Choosing operators to bound an ionization energy: 4 electrons in 4 orbitals of [H₂N···H···NH₂]⁻ with H1 1.13 Å from N2 and 1.41 Å from N5

The reacting complex [H₂N···H···NH₂]⁻, with H1 1.13 Å from N2 and 1.41 Å from N5, in a straight line. Bond lengths in Å: N2–H4 1.01. We keep 4 electrons in 4 localized RHF/cc-pVDZ orbitals, and freeze the other 16. Filled in the mean field: 1 = σ(N2–H4), 2 = σ(H1–N2). Empty: 3 = σ*(N2–H4), 4 = σ*(N2–H1–N5).

Let a_p and b_p remove an up and a down electron from orbital p, and E_pq = a_p†a_q + b_p†b_q. Then H = Σ h_pq E_pq + ½ Σ (pq|rs) (E_pq E_rs − δ_qr E_ps) is defined by these rounded integrals, with h_pq = h_qp and (pq|rs) = (qp|rs) = (rs|pq). Any others are set to zero. That can drop small repulsion integrals, apart from their mean field, which we add to h. With that and the rounding, this H is only a model of the active space. Energies are in millihartree.
h11 = −2199, h22 = −2148, h33 = −1258, h44 = −841, h12 = −224, h13 = −272, h14 = −39, h23 = −55, h24 = −259, h34 = −15
(11|11) = 740, (11|22) = 488, (11|33) = 668, (11|44) = 388, (22|22) = 761, (22|33) = 490, (22|44) = 614, (33|33) = 659, (33|44) = 390, (44|44) = 645
(12|12) = 27, (13|13) = 167, (14|14) = 13, (23|23) = 28, (24|24) = 135, (34|34) = 14
(11|12) = 35, (11|13) = 39, (11|14) = 6, (11|23) = 32, (11|24) = 101, (11|34) = −4, (22|12) = 28, (22|13) = 128, (22|14) = 21, (22|23) = 2, (22|24) = 72, (22|34) = −7, (33|12) = 23, (33|13) = 31, (33|14) = 2, (33|23) = 21, (33|24) = 107, (33|34) = −10, (44|12) = 13, (44|13) = 91, (44|14) = 19, (44|23) = −2, (44|24) = −38, (44|34) = −5
(12|13) = 10, (12|14) = 15, (12|23) = 22, (12|24) = 9, (12|34) = 14, (13|23) = −5, (13|24) = 51, (13|34) = −6, (14|23) = 13, (14|24) = −5, (14|34) = 11, (23|34) = 17, (24|34) = −6

Let E₁ be the lowest energy of this finite-basis H for 4 electrons with total spin 0 (sector 1), and E₂ that for 3 electrons with total spin 1/2 (sector 2), in the same orbitals. To bound E₂ − E₁ we need both energies from both sides. ⟨H⟩ is linear in the moments γ_pq = ⟨E_pq⟩ and Γ(pq|rs) = ⟨E_pq E_rs⟩ − δ_qr γ_ps, the spin-free one- and two-electron reduced density matrices (RDMs). As H is real, we can take the state to be real, with γ_pq = γ_qp and Γ(pq|rs) = Γ(rs|pq) = Γ(qp|sr). Minimizing ⟨H⟩ over all values of the moments that meet a chosen set of necessary conditions is a semidefinite program, and gives a lower bound (the variational 2-RDM method, or bootstrap).

Our operators are the excitations E_pq, the triplet excitations M_pq = √6 b_p†a_q, the singlet pairs S_pq = b_q a_p + b_p a_q, the triplet pairs T_pq = √6 a_q a_p, the hole pairs S† and T†, and c_p = √2 a_p and c†. The square roots only clear fractions. Averaging a state over all directions of its spin leaves γ and Γ unchanged, so we always do so, for trial states too. Then γ and Γ determine the averages of our operators' products. Normal ordering gives
⟨E_pq†E_rs⟩ = δ_pr γ_qs + Γ(qp|rs)
⟨M_pq†M_rs⟩ = 3δ_pr γ_qs − Γ(qp|rs) − 2Γ(qs|rp)
⟨S_pq†S_rs⟩ = Γ(pr|qs) + Γ(ps|qr)
⟨T_pq†T_rs⟩ = Γ(pr|qs) − Γ(ps|qr)
For holes, add 2δ_pq w_rs + 2δ_rs w_pq − δ_ps w_rq − δ_rq w_ps to each Γ(pq|rs), where w = δ − γ.

The N-representability conditions that we impose are:
- Sum rules, two for the number of electrons and one for the total spin: in sector 1, Σ γ_pp = 4, Σ_r Γ(pq|rr) = 3γ_pq and Σ_r Γ(pr|rq) = 0, and in sector 2, Σ γ_pp = 3, Σ_r Γ(pq|rr) = 2γ_pq and Σ Γ(pq|qp) = 0.
- Box bounds: 0 ≤ γ_pp ≤ 2, 0 ≤ Γ(pp|qq) ≤ 4, and any other γ is within ±1 and Γ within ±2.
- ⟨A†A⟩ ≥ 0 for each single operator A above.
- The square O†O has ⟨O†O⟩ ≥ 0 for every real combination O of the operators in a chosen basis, so that their moment matrix ⟨A†B⟩ is positive semidefinite. It has a block for each type of operator, and the constant 1 counts as type E. Complete blocks give the P (S, T), Q (S†, T†) and G (E, M) conditions.

This H is small enough to diagonalize, so we do that first. To make a trial state for each sector, we take the main kets of its exact lowest state, and optimize and round their amplitudes. Each trial state, which we don't normalize, gives an upper bound. In its kets, pq creates the singlet pair a_p†b_q† + a_q†b_p†, pp creates a_p†b_p†, and a lone p creates a_p†.
ψ₁ = 500|11 22⟩ − 46|22 33⟩ − 32|11 44⟩ − 7|11 33⟩ − 7|13 24⟩ − 5|12 33⟩ + 4|12 34⟩ − 3|11 24⟩ − 3|12 44⟩ + 3|33 44⟩
Its energy is U₁ ≈ −5322.836, and its correlation energy, counted from its first ket, is 28. The orbitals hold 1.98, 1.99, 0.02 and 0.01 electrons.

ψ₂ = 200|11 2⟩ − 152|22 1⟩ + 20|13 2⟩ − 14|33 2⟩ + 10|11 4⟩ − 10|24 1⟩ + 6|44 1⟩ − 5|11 3⟩ − 5|22 3⟩ − 3|13 4⟩ + 2|22 4⟩ + 2|23 1⟩ + 2|24 3⟩ − 2|33 4⟩
Its energy is U₂ ≈ −5017.731, and its correlation energy, counted from the determinant of its most occupied natural orbitals, is 12.8. The orbitals hold 1.62, 1.36, 0.02 and 0.01 electrons, each rounded separately. We also solve each sector with complete blocks beforehand, and use those bounds and the exact energies to decide when to stop.

Each sector's gap is its U minus its lower bound, a gain is a rise of that bound, and the window on E₂ − E₁ is the sum of the two gaps. We use one basis for both sectors. We start with the operators that come nearest to annihilating ψ₁:
Block E: all but the constant, E11, E22, E31, E32, E41 and E42
Block M: all but M31, M32, M41 and M42
Block S: all but S11, S12 and S22
Block S†: all but S33†, S34† and S44†
Block T: all but T12
Block T†: all but T34†
Block c: c3, c4
Block c†: c1†, c2†
The bounds are then −6281 and −5994.

At each step we look for single operators or groups of up to three that would rule out either sector's minimizer, and shortlist them by cheap estimates that use the trial states. We try each candidate by solving both sectors again, and keep the one that narrows the window most per operator. Those that we show or work through are picked afterwards: the winner, the best for each sector alone, and a sample that favours the better ones. We give each with the lowest eigenvalue that its block would have at each sector's minimizer. It can gain only where that is negative. Choices are made before rounding, and ties or very near ties are broken arbitrarily. Gains, losses and computed bounds follow from the rounded gaps, so a very small gain or loss shows as zero. Moments, matrix entries, weights and other diagnostics are each rounded from unrounded values, so they can disagree in the last digits, or show as zero when small. Numbers are computed in floating point unless they are called proved. Proved bounds are rounded outwards, and their differences come from the printed numbers. By the minimizer we mean the optimal moments, taken near their analytic centre if they aren't unique.

The dual solution is a certificate: it writes ⟨H⟩ as the bound plus nonnegative terms, such as weighted squares. A term's slack is its value in ψ, so the slacks add up to the gap and show where the bound, or ψ, falls short. In a tight certificate, an operator's square can therefore have a large weight only if the operator nearly annihilates ψ. A certificate's split into squares isn't unique, so squares that we quote in different places can come from different splits.

Step 1. The gaps are 958 and 976. We try 20 candidates, and show 7.
Sector 1. Slack in each block or other part of the certificate, leaving out any that rounds to zero: box bounds 933, single operators 10, E 3, M 4, S 3, S† 3, T 1, T† 1.
Sector 1. The off-diagonal moments that lower the minimizer's energy most, relative to ψ₁, are Γ(13|22) = −2 (0.00 in ψ₁; coefficient 256 in ⟨H⟩, counting every term with this moment), Γ(13|13) = −2 (−0.18 in ψ₁; coefficient 167 in ⟨H⟩), Γ(24|24) = −2 (−0.13 in ψ₁; coefficient 135 in ⟨H⟩) and Γ(13|24) = −2 (−0.07 in ψ₁; coefficient 102 in ⟨H⟩).
The minimizer in sector 2 has Γ(14|24) = 2 (−0.02 in ψ₂; coefficient −10 in ⟨H⟩), Γ(14|23) = −2 (0.01 in ψ₂; coefficient 26 in ⟨H⟩), Γ(13|24) = −2 (−0.03 in ψ₂; coefficient 102 in ⟨H⟩), Γ(11|22) = 1.98, Γ(12|21) = −0.99, Γ(33|44) = 0.01, Γ(34|43) = 0.00, Γ(34|44) = 0.00 and Γ(44|44) = 0.00. For O = S12 + 0.8 S34 − 0.8 S44,
⟨O†O⟩ = [Γ(11|22) + Γ(12|21)] + 0.64[Γ(33|44) + Γ(34|43)] + 1.28Γ(44|44) + 1.6[Γ(13|24) + Γ(14|23)] − 3.2Γ(14|24) − 2.56Γ(34|44) = 0.99 + 0.01 + 0.00 − 6.40 − 6.40 + 0.00 = −11.80, against 1.0 in ψ₂.
add | eigenvalue in sector 1 | in sector 2 | gain in sector 1 | in sector 2
E31 | −2.9 | −2.7 | 527 | 523
E32 | −2.9 | −2.9 | 130 | 126
E41 | −2.7 | −2.8 | 99 | 95
M42 | −8.2 | −8.6 | 360 | 357
S11, S12, S22 | −8.7 | −10 | 802 | 822
S12 | −6.1 | −6.5 | 147 | 143
S33† | −5.7 | −5.2 | 397 | 368
We keep E31, which moves an electron from σ(N2–H4) to σ*(N2–H4). To see why E13 and E31 go together, note that E13|22 33⟩ = E31|11 22⟩. These kets have amplitudes −46 and 500 in ψ₁, so they cancel in E13 + 0.092 E31. Its square averages to 0.0028 in ψ₁, against 0.020 for E13 alone. The new certificate in sector 1 has E31 in the square of E13 + 0.61 E24 + 0.21 E31 − 0.09 E44 + …, with weight 400, and its cross terms with E31 supply all of the coefficient 167 of Γ(13|13) in ⟨H⟩.

Step 2. The gaps are 431 and 453. We try 17 candidates, and show 8.
Sector 1. Terms with most slack, taking at most one from each block: 135(2 + Γ(24|24)) has 253; 28(2 + Γ(23|23)) has 55; 26(2 + Γ(14|23)) has 52.
Sector 1. Off the diagonal, the energy is lowered most by Γ(24|24) = −2 (−0.13 in ψ₁; coefficient 135 in ⟨H⟩), Γ(23|23) = −2 (−0.03 in ψ₁; coefficient 28 in ⟨H⟩) and Γ(14|23) = −2 (0.01 in ψ₁; coefficient 26 in ⟨H⟩).
The minimizer in sector 2 has Γ(24|24) = −2 (−0.03 in ψ₂; coefficient 135 in ⟨H⟩), γ22 = 1.29, γ44 = 0.02, Γ(22|44) = 0.00 and Γ(24|42) = 0.00. For O = M24 − 0.7 M42,
⟨O†O⟩ = [3γ44 − 2Γ(22|44) − Γ(24|42)] + 0.49[3γ22 − 2Γ(22|44) − Γ(24|42)] + 4.2Γ(24|24) = 0.06 + 1.90 − 8.40 = −6.44, against 1.9 in ψ₂.
add | eigenvalue 1 | eigenvalue 2 | gain 1 | gain 2
E32, E41, E42 | −3.9 | −4.3 | 404 | 417
M32 | −4.1 | −4.7 | 110 | 115
M42 | −6.9 | −7.7 | 317 | 330
S11 | −2.5 | −3.0 | 35 | 45
S22 | −4.0 | −5.1 | 306 | 326
S34† | −1.4 | −1.3 | 54 | 52
T12 | −0.53 | −1.0 | 43 | 48
T34† | −0.53 | −0.50 | 43 | 27
We keep M42, which moves an electron from σ(H1–N2) to σ*(N2–H1–N5) and flips its spin. The new certificate in sector 2 has M42 in the square of M24 + 0.51 M44 + 0.29 M13 − 0.17 M42 + …, with weight 129, and its cross terms with M42 supply all of the coefficient 135 of Γ(24|24) in ⟨H⟩.

Step 3. The gaps are 114.0 and 123.4. We try 15 candidates, and show 8.
The minimizer in sector 2 has Γ(23|23) = −2 (0.00 in ψ₂; coefficient 28 in ⟨H⟩), Γ(22|22) = 0.59 and Γ(33|33) = 0.02. For O = S33 + 0.9 S22,
⟨O†O⟩ = 2Γ(33|33) + 1.62Γ(22|22) + 3.6Γ(23|23) = 0.04 + 0.96 − 7.20 = −6.20, against 1.2 in ψ₂.
add | eigenvalue 1 | eigenvalue 2 | gain 1 | gain 2
E11 | −0.00012 | −0.12 | 0.0 | 13.2
E32 | −1.3 | −1.5 | 57.7 | 58.1
E41 | −1.3 | −1.4 | 29.0 | 26.0
M31 | −0.21 | −0.26 | 12.2 | 14.9
M41 | −3.8 | −4.2 | 33.5 | 29.3
S22 | −2.5 | −3.4 | 61.6 | 66.9
S33† | −2.6 | −2.6 | 65.7 | 61.0
S44† | −2.5 | −2.5 | 32.0 | 26.4
We keep S22, which takes a singlet pair from σ(H1–N2).

Step 4. The gaps are 52.4 and 56.5. We try 14 candidates, and show 8.
Sector 2. Terms with most slack: 13(2 + Γ(14|14)) has 26; the square of E13 + 0.53 E24 + 0.32 E44 − 0.27 E33 + … with weight 333 has 18.
Sector 2. Off the diagonal, the energy is lowered most by γ13 = 0.20 (0.12 in ψ₂; coefficient −544 in ⟨H⟩), Γ(13|13) = −0.31 (−0.09 in ψ₂; coefficient 167 in ⟨H⟩) and Γ(14|14) = −2 (0.00 in ψ₂; coefficient 13 in ⟨H⟩).
The minimizer in sector 2 has Γ(14|23) = −0.10 (0.01 in ψ₂; coefficient 26 in ⟨H⟩). For A = E14, B = E23 and C = E32,
⟨A†A⟩ = γ44 + Γ(14|41) = 0.0066
⟨A†B⟩ = Γ(14|32) = −0.0064, ⟨B†B⟩ = γ33 + Γ(23|32) = 0.020
⟨A†C⟩ = Γ(14|23) = −0.098, ⟨B†C⟩ = Γ(23|23) = −0.042, ⟨C†C⟩ = γ22 + Γ(23|32) = 1.28
So O = A + 0.4B + 0.1C has ⟨O†O⟩ = −0.0055, against 0.019 in ψ₂.
add | eigenvalue 1 | eigenvalue 2 | gain 1 | gain 2
1 | −0.0010 | −0.075 | 0.1 | 9.6
E11 | −0.0010 | −0.10 | 0.1 | 11.4
E32 | −0.011 | −0.040 | 0.9 | 4.9
M32 | −0.059 | −0.059 | 2.8 | 3.8
S11 | −2.5 | −3.0 | 30.8 | 43.6
S33† | −0.11 | −0.11 | 10.4 | 6.2
S34† | −0.015 | −0.018 | 0.4 | 0.5
S44† | −2.5 | −2.5 | 27.8 | 25.7
We keep S11, which takes a singlet pair from σ(N2–H4). Note that S13|13 2⟩ = S11|11 2⟩ and S13|23 1⟩ = −0.5 S11|11 2⟩. In ψ₂, |13 2⟩, |23 1⟩ and |11 2⟩ have amplitudes 20, 2 and 200, so they cancel in S13 − 0.095 S11. Its square averages to 0.0014 in ψ₂, against 0.023 for S13 alone. The new certificate in sector 2 has S11 in the square of S13 − 0.68 S33 − 0.17 S11 + 0.13 S23 + …, with weight 307, and its cross terms with S11 supply 141 of the coefficient 167 of Γ(13|13) in ⟨H⟩.

Step 5. The gaps are 21.59 and 12.87. We try 17 candidates, and show 6.
Sector 2. Terms with most slack: the square of E24 + 0.29 E13 + 0.22 E44 + 0.12 E31 + … with weight 362 has 4.6; the square of S44 + 0.86 S33 − 0.53 S13 − 0.49 S24 + … with weight 121 has 1.9; the square of M13 − 0.96 M33 + 0.52 M24 − 0.4 M12 + … with weight 61 has 1.6.
The minimizer in sector 1 has Γ(14|23) = −0.17 (0.01 in ψ₁; coefficient 26 in ⟨H⟩), Γ(13|24) = −0.23 (−0.07 in ψ₁; coefficient 102 in ⟨H⟩), Γ(11|22) = 3.91, Γ(12|21) = −1.92, Γ(33|44) = 0.002 and Γ(34|43) = 0.001. For O = S34 + 0.2 S12,
⟨O†O⟩ = [Γ(33|44) + Γ(34|43)] + 0.04[Γ(11|22) + Γ(12|21)] + 0.4[Γ(13|24) + Γ(14|23)] = 0.003 + 0.080 − 0.160 = −0.077, against 0.057 in ψ₁.
add | eigenvalue 1 | eigenvalue 2 | gain 1 | gain 2
E32 | −0.016 | −0.0094 | 1.82 | 1.13
E42 | −0.047 | −0.015 | 10.69 | 2.81
M31 | −0.12 | −0.020 | 4.71 | 1.10
M32 | −0.071 | −0.039 | 7.33 | 2.82
S12 | −0.081 | −0.26 | 8.27 | 7.07
S34† | −0.031 | −0.0058 | 1.43 | 0.22
We keep S12, which takes a singlet pair from σ(N2–H4) and σ(H1–N2). Note that S34|12 34⟩ = −2 S12|11 22⟩ and S34|13 24⟩ = S12|11 22⟩. In ψ₁, |12 34⟩, |13 24⟩ and |11 22⟩ have amplitudes 4, −7 and 500, so they cancel in S34 + 0.03 S12. Its square averages to 0.000052 in ψ₁, against 0.0018 for S34 alone. The new certificate in sector 1 has S12 in the square of S34 − 0.21 S33 − 0.13 S44 + 0.06 S12 + …, with weight 305, and its cross terms with S12 supply 35 of the coefficient 102 of Γ(13|24) in ⟨H⟩.

Step 6. The gaps are 13.32 and 5.80. We try 19 candidates, and show 6.
The minimizer in sector 2 has Γ(13|24) = −0.10 (−0.03 in ψ₂; coefficient 102 in ⟨H⟩). For A = E13, B = E11, C = E42 and D = E31,
⟨A†A⟩ = γ33 + Γ(13|31) = 0.0331
⟨A†B⟩ = γ13 + Γ(11|13) = 0.240, ⟨B†B⟩ = γ11 + Γ(11|11) = 2.86
⟨A†C⟩ = Γ(13|24) = −0.103, ⟨B†C⟩ = Γ(11|24) = 0.10, ⟨C†C⟩ = γ22 + Γ(24|42) = 1.35
⟨A†D⟩ = Γ(13|13) = −0.096, ⟨B†D⟩ = Γ(11|13) = 0.12, ⟨C†D⟩ = Γ(13|42) = 0.01, ⟨D†D⟩ = γ11 + Γ(13|31) = 1.63
So O = A − 0.1B + 0.08C + 0.07D has ⟨O†O⟩ = −0.0028, against 0.0074 in ψ₂.
add | eigenvalue 1 | eigenvalue 2 | gain 1 | gain 2
E11 | −0.0012 | −0.013 | 0.21 | 1.53
E11, E42 | −0.041 | −0.020 | 8.86 | 2.97
E22, E42 | −0.042 | −0.018 | 8.86 | 2.54
E42 | −0.040 | −0.010 | 8.61 | 1.82
M31 | −0.014 | −0.017 | 0.61 | 0.79
T34† | −0.0017 | 0.0093 | 0.01 | 0.00
We keep E42, which moves an electron from σ(H1–N2) to σ*(N2–H1–N5). Note that E24|11 44⟩ = E42|11 22⟩. These kets have amplitudes −32 and 500 in ψ₁, so they cancel in E24 + 0.064 E42. Its square averages to 0.0028 in ψ₁, against 0.011 for E24 alone. The new certificate in sector 1 has E42 in the square of E24 + 0.83 E13 + 0.24 E34 + 0.11 E42 + …, with weight 213, and its cross terms with E42 supply 40 of the coefficient 102 of Γ(13|24) in ⟨H⟩.

Step 7. The gaps are 4.71 and 3.98. We try 15 candidates, and show 9.
Sector 1. Slack by part: E 0.54, M 2.85, S 0.90, S† 0.16, T 0.13, T† 0.13.
Sector 1. Terms with most slack: the square of M21 − 0.77 M22 − 0.65 M11 − 0.42 M23 + … with weight 74 has 2.1; the square of S44 + 0.71 S33 − 0.28 S24 − 0.21 S34 + … with weight 140 has 0.6.
Sector 2. Terms with most slack: the square of E24 + 0.5 E13 + 0.29 E23 + 0.19 E14 + … with weight 290 has 0.9; the square of M13 − M33 − 0.67 M34 + 0.64 M24 + … with weight 55 has 0.7; the square of S22† + 0.6 S11† − 0.21 S12† + 0.1 S24† + … with weight 46 has 0.6.
Sector 2. Off the diagonal, the energy is lowered most by Γ(13|24) = −0.07 (−0.03 in ψ₂; coefficient 102 in ⟨H⟩), Γ(13|22) = 0.120 (0.133 in ψ₂; coefficient 256 in ⟨H⟩) and Γ(24|24) = −0.038 (−0.028 in ψ₂; coefficient 135 in ⟨H⟩).
The minimizer in sector 1 has Γ(11|11) = 1.969 (1.980 in ψ₁). For A = S11† and B = S33†,
⟨A†A⟩ = 4 − 4γ11 + 2Γ(11|11) = 0.018
⟨A†B⟩ = 2Γ(13|13) = −0.38, ⟨B†B⟩ = 4 − 4γ33 + 2Γ(33|33) = 3.96
So O = A + 0.1B has ⟨O†O⟩ = −0.018, against 0.0003 in ψ₁.
add | eigenvalue 1 | eigenvalue 2 | gain 1 | gain 2
E11 | −0.0019 | −0.011 | 0.25 | 1.15
E32 | −0.00017 | −0.0021 | 0.01 | 0.13
M31 | −0.0094 | −0.013 | 0.10 | 0.74
M32 | −0.0022 | −0.0079 | 0.10 | 0.66
S33† | −0.024 | −0.011 | 1.80 | 0.61
S34† | −0.000089 | −0.0011 | 0.00 | 0.07
S34†, S44† | −0.017 | −0.0041 | 1.21 | 0.29
S44† | −0.017 | −0.0019 | 1.09 | 0.12
T12 | −0.00042 | −0.0055 | 0.02 | 0.56
We keep S33†, which puts a singlet pair into σ*(N2–H4). Note that S11†|22 33⟩ = S33†|11 22⟩. These kets have amplitudes −46 and 500 in ψ₁, so they cancel in S11† + 0.092 S33†. Its square averages to less than 0.00001 in ψ₁, against 0.034 for S11† alone. The new certificate in sector 1 has S33† in the square of S11† − 0.36 S13† + 0.17 S22† + 0.1 S33† + …, with weight 123, and its cross terms with S33† supply 48 of the coefficient 167 of Γ(13|13) in ⟨H⟩.

Step 8. The gaps are 2.914 and 3.37. We try 15 candidates, and show 8.
The minimizer in sector 1 has Γ(14|23) = −0.03 (0.01 in ψ₁; coefficient 26 in ⟨H⟩). For A = M24, B = M13, C = M31 and D = M42,
⟨A†A⟩ = 3γ44 − 2Γ(22|44) − Γ(24|42) = 0.031
⟨A†B⟩ = −2Γ(12|43) − Γ(13|42) = 0.006, ⟨B†B⟩ = 3γ33 − 2Γ(11|33) − Γ(13|31) = 0.058
⟨A†C⟩ = −Γ(13|24) − 2Γ(14|23) = 0.15, ⟨B†C⟩ = −3Γ(13|13) = 0.56, ⟨C†C⟩ = 3γ11 − 2Γ(11|33) − Γ(13|31) = 5.94
⟨A†D⟩ = −3Γ(24|24) = 0.42, ⟨B†D⟩ = −Γ(13|24) − 2Γ(14|23) = 0.15, ⟨C†D⟩ = −2Γ(12|43) − Γ(13|42) = 0.01, ⟨D†D⟩ = 3γ22 − 2Γ(22|44) − Γ(24|42) = 5.96
So O = A + 0.9B − 0.1C − 0.1D has ⟨O†O⟩ = −0.034, against 0.0062 in ψ₁.
add | eigenvalue 1 | eigenvalue 2 | gain 1 | gain 2
1 | −0.0018 | −0.0060 | 0.246 | 0.72
E11 | −0.0019 | −0.0079 | 0.246 | 0.82
M31 | −0.020 | −0.0056 | 0.573 | 0.30
M31, M32, M41 | −0.020 | −0.010 | 0.845 | 0.85
M31, M41 | −0.020 | −0.0088 | 0.657 | 0.63
M32 | −0.0010 | −0.0050 | 0.026 | 0.46
T12 | −0.00026 | −0.0055 | 0.022 | 0.52
T34† | −0.00026 | 0.0068 | 0.022 | 0.00
We keep E11, which counts the electrons in σ(N2–H4). The new certificate in sector 2 has E11 in the square of E24 + 0.88 E13 + 0.62 E34 + 0.34 E14 − 0.27 E11 + …, with weight 108, and its cross terms with E11 supply −20 of the coefficient −78 of γ14 in ⟨H⟩.

Step 9. The gaps are 2.668 and 2.547. We try 12 candidates, and show 7.
Sector 1. Terms with most slack: the square of M11 + 0.64 M34 + 0.61 M22 + 0.58 M21 + … with weight 19 has 0.41; the square of S34 − 0.08 S33 − 0.06 S44 + 0.06 S12 + … with weight 187 has 0.38.
Sector 1. Off the diagonal, the energy is lowered most by Γ(14|23) = −0.04 (0.01 in ψ₁; coefficient 26 in ⟨H⟩), Γ(24|24) = −0.137 (−0.127 in ψ₁; coefficient 135 in ⟨H⟩), Γ(13|24) = −0.081 (−0.071 in ψ₁; coefficient 102 in ⟨H⟩) and Γ(13|22) = −0.0028 (0.0004 in ψ₁; coefficient 256 in ⟨H⟩).
Sector 2. Terms with most slack: the square of E24 + 0.82 E13 + 0.31 E14 + 0.3 E23 + … with weight 208 has 0.5; the square of S22† − 0.28 S11† − 0.23 S14† + 0.16 S13† + … with weight 84 has 0.44; the square of M33 − 0.79 M13 + 0.49 M11 + 0.37 M14 + … with weight 78 has 0.34.
Sector 2. Off the diagonal, the energy is lowered most by Γ(13|24) = −0.049 (−0.029 in ψ₂; coefficient 102 in ⟨H⟩), Γ(24|24) = −0.040 (−0.028 in ψ₂; coefficient 135 in ⟨H⟩), Γ(11|24) = 0.098 (0.106 in ψ₂; coefficient 202 in ⟨H⟩) and Γ(13|22) = 0.128 (0.133 in ψ₂; coefficient 256 in ⟨H⟩).
The minimizer in sector 1 has Γ(14|23) = −0.04 (0.01 in ψ₁; coefficient 26 in ⟨H⟩) and Γ(24|24) = −0.137 (−0.127 in ψ₁; coefficient 135 in ⟨H⟩). For A = M24, B = M42 and C = M31,
⟨A†A⟩ = 3γ44 − 2Γ(22|44) − Γ(24|42) = 0.0294
⟨A†B⟩ = −3Γ(24|24) = 0.410, ⟨B†B⟩ = 3γ22 − 2Γ(22|44) − Γ(24|42) = 5.96
⟨A†C⟩ = −Γ(13|24) − 2Γ(14|23) = 0.163, ⟨B†C⟩ = −2Γ(12|43) − Γ(13|42) = 0.01, ⟨C†C⟩ = 3γ11 − 2Γ(11|33) − Γ(13|31) = 5.94
So O = A − 0.07B − 0.03C has ⟨O†O⟩ = −0.0032, against 0.0033 in ψ₁.
add | eigenvalue 1 | eigenvalue 2 | gain 1 | gain 2
1 | −0.00049 | −0.00063 | 0.225 | 0.353
M31 | −0.022 | −0.0031 | 0.679 | 0.203
M32 | −0.00043 | −0.0026 | 0.011 | 0.311
M32, M41 | −0.00084 | −0.0028 | 0.021 | 0.341
S34† | −0.0012 | −0.00028 | 0.036 | 0.016
S44† | −0.0061 | −0.0013 | 0.180 | 0.107
T34† | −0.00012 | 0.0031 | 0.011 | 0.000
We keep M31, which moves an electron from σ(N2–H4) to σ*(N2–H4) and flips its spin. The new certificate in sector 1 has M31 in the square of M24 + 0.37 M44 + 0.33 M13 − 0.04 M31 + …, with weight 88, and its cross terms with M31 supply 15 of the coefficient 26 of Γ(14|23) in ⟨H⟩.

Step 10. The gaps are 1.989 and 2.344. We try 11 candidates, and show 5.
Sector 2. Slack by part: E 0.63, M 0.42, S 0.39, S† 0.63, T 0.27.
The minimizer in sector 1 has Γ(23|23) = −0.055 (−0.028 in ψ₁; coefficient 28 in ⟨H⟩). For A = S22†, B = S44† and C = S33†,
⟨A†A⟩ = 4 − 4γ22 + 2Γ(22|22) = 0.0134
⟨A†B⟩ = 2Γ(24|24) = −0.267, ⟨B†B⟩ = 4 − 4γ44 + 2Γ(44|44) = 3.97
⟨A†C⟩ = 2Γ(23|23) = −0.11, ⟨B†C⟩ = 2Γ(34|34) = 0.01, ⟨C†C⟩ = 4 − 4γ33 + 2Γ(33|33) = 3.96
So O = A + 0.07B + 0.03C has ⟨O†O⟩ = −0.0075, against 0.0012 in ψ₁.
add | eigenvalue 1 | eigenvalue 2 | gain 1 | gain 2
1 | −0.00082 | −0.00063 | 0.470 | 0.326
E22 | −0.0035 | −0.0021 | 0.470 | 0.326
E32 | −0.0014 | −0.00037 | 0.134 | 0.083
S34† | −0.00031 | −0.00021 | 0.018 | 0.007
S44† | −0.010 | −0.0013 | 0.456 | 0.106
We keep the constant.

Step 11. The gaps are 1.519 and 2.018. We try 11 candidates, and show 6.
The minimizer in sector 2 has Γ(13|34) = −0.0009 (0.0000 in ψ₂; coefficient −12 in ⟨H⟩) and Γ(13|24) = −0.045 (−0.029 in ψ₂; coefficient 102 in ⟨H⟩). For A = T34, B = T13 and C = T12,
⟨A†A⟩ = Γ(33|44) − Γ(34|43) = 0.0008
⟨A†B⟩ = Γ(13|34) − Γ(14|33) = −0.0004, ⟨B†B⟩ = Γ(11|33) − Γ(13|31) = 0.0022
⟨A†C⟩ = Γ(13|24) − Γ(14|23) = −0.061, ⟨B†C⟩ = Γ(11|23) − Γ(12|31) = −0.077, ⟨C†C⟩ = Γ(11|22) − Γ(12|21) = 2.96
So O = A + 0.8B + 0.04C has ⟨O†O⟩ = −0.0035, against 0.00042 in ψ₂.
add | eigenvalue 1 | eigenvalue 2 | gain 1 | gain 2
M32 | −0.0011 | −0.0023 | 0.029 | 0.260
M32, M41 | −0.0037 | −0.0025 | 0.085 | 0.296
M41 | −0.00034 | −0.0013 | 0.014 | 0.062
S34†, S44† | −0.010 | −0.0012 | 0.424 | 0.069
S44† | −0.0091 | −0.00072 | 0.373 | 0.046
T12 | −0.00014 | −0.0032 | 0.003 | 0.181
We keep S44†, which puts a singlet pair into σ*(N2–H1–N5).

Step 12. The gaps are 1.146 and 1.972. We try 9 candidates, and show 8.
The minimizer in sector 1 has γ33 = 0.0197 (0.0190 in ψ₁). For A = T13†, B = T23† and C = T34†,
⟨A†A⟩ = 6 − 3γ11 − 3γ33 + Γ(11|33) − Γ(13|31) = 0.000392
⟨A†B⟩ = −3γ12 + Γ(12|33) − Γ(13|32) = −0.00298, ⟨B†B⟩ = 6 − 3γ22 − 3γ33 + Γ(22|33) − Γ(23|32) = 0.0261
⟨A†C⟩ = 3γ14 + Γ(13|34) − Γ(14|33) = −0.0229, ⟨B†C⟩ = 3γ24 + Γ(23|34) − Γ(24|33) = −0.040, ⟨C†C⟩ = 6 − 3γ33 − 3γ44 + Γ(33|44) − Γ(34|43) = 5.91
So O = A + 0.1B + 0.005C has ⟨O†O⟩ = −0.000064, against 0.00052 in ψ₁.
add | eigenvalue 1 | eigenvalue 2 | gain 1 | gain 2
E22, E32 | −0.0010 | −0.00079 | 0.203 | 0.113
E22, E32, E41 | −0.0010 | −0.00087 | 0.271 | 0.165
E32 | −0.00095 | −0.00041 | 0.203 | 0.113
E41 | −0.00015 | −0.00036 | 0.056 | 0.061
M32 | −0.0011 | −0.0023 | 0.057 | 0.253
M41 | −0.00038 | −0.0012 | 0.019 | 0.063
T12 | −0.000094 | −0.0031 | 0.004 | 0.174
T34† | −0.000094 | 0.0045 | 0.004 | 0.000
We keep E32, which moves an electron from σ(H1–N2) to σ*(N2–H4).

With 12 operators added, the gaps are 0.943 and 1.859. We stop here, because little is left to gain in this way. Complete blocks would leave 0.842 and 1.457.

The sum-of-squares certificate for the conditions that we chose, rounded to rational numbers and verified in exact arithmetic, proves E₁ ≥ −5323.779. These are some of its main squares:
weight | operator | slack
476 | E24 + 0.16 E13 + 0.07 E42 − 0.1 + … | 0.11
453 | E13 − 0.18 E11 − 0.17 E33 + 0.35 + … | 0.07
262 | E11 + 0.94 E33 + 0.46 E21 − 2 + … | 0.37
103 | S33 + 0.15 S44 + 0.09 S11 + 0.07 S13 + … | 0.01
Since E24 takes an electron from the nearly empty σ*(N2–H1–N5), it nearly annihilates ψ₁, and its square averages to only 0.011 there.

The sum-of-squares certificate for the conditions that we chose, rounded to rational numbers and verified in exact arithmetic, proves E₂ ≥ −5019.590. These are some of its main squares:
weight | operator | slack
282 | E13 + 0.55 E24 + 0.36 E34 + 0.35 + … | 0.34
279 | S24 − 0.42 S44 − 0.25 S23 + 0.2 S14 + … | 0.04
197 | E11 + 0.86 E33 + 0.51 E21 − 1.7 + … | 0.22
86 | M33 + 0.67 M44 − 0.54 M13 + 0.37 M23 + … | 0.35
Since E13 takes an electron from the nearly empty σ*(N2–H4), it nearly annihilates ψ₂, and its square averages to only 0.030 there.

With the trial states, we have proved −5323.779 ≤ E₁ ≤ −5322.835 and −5019.590 ≤ E₂ ≤ −5017.730, and so 303.245 ≤ E₂ − E₁ ≤ 306.049. In particular, sector 1 is the lower. This holds for this rounded H, and is not a bound for the real molecule. Our earlier diagonalization gave E₂ − E₁ ≈ 305.025.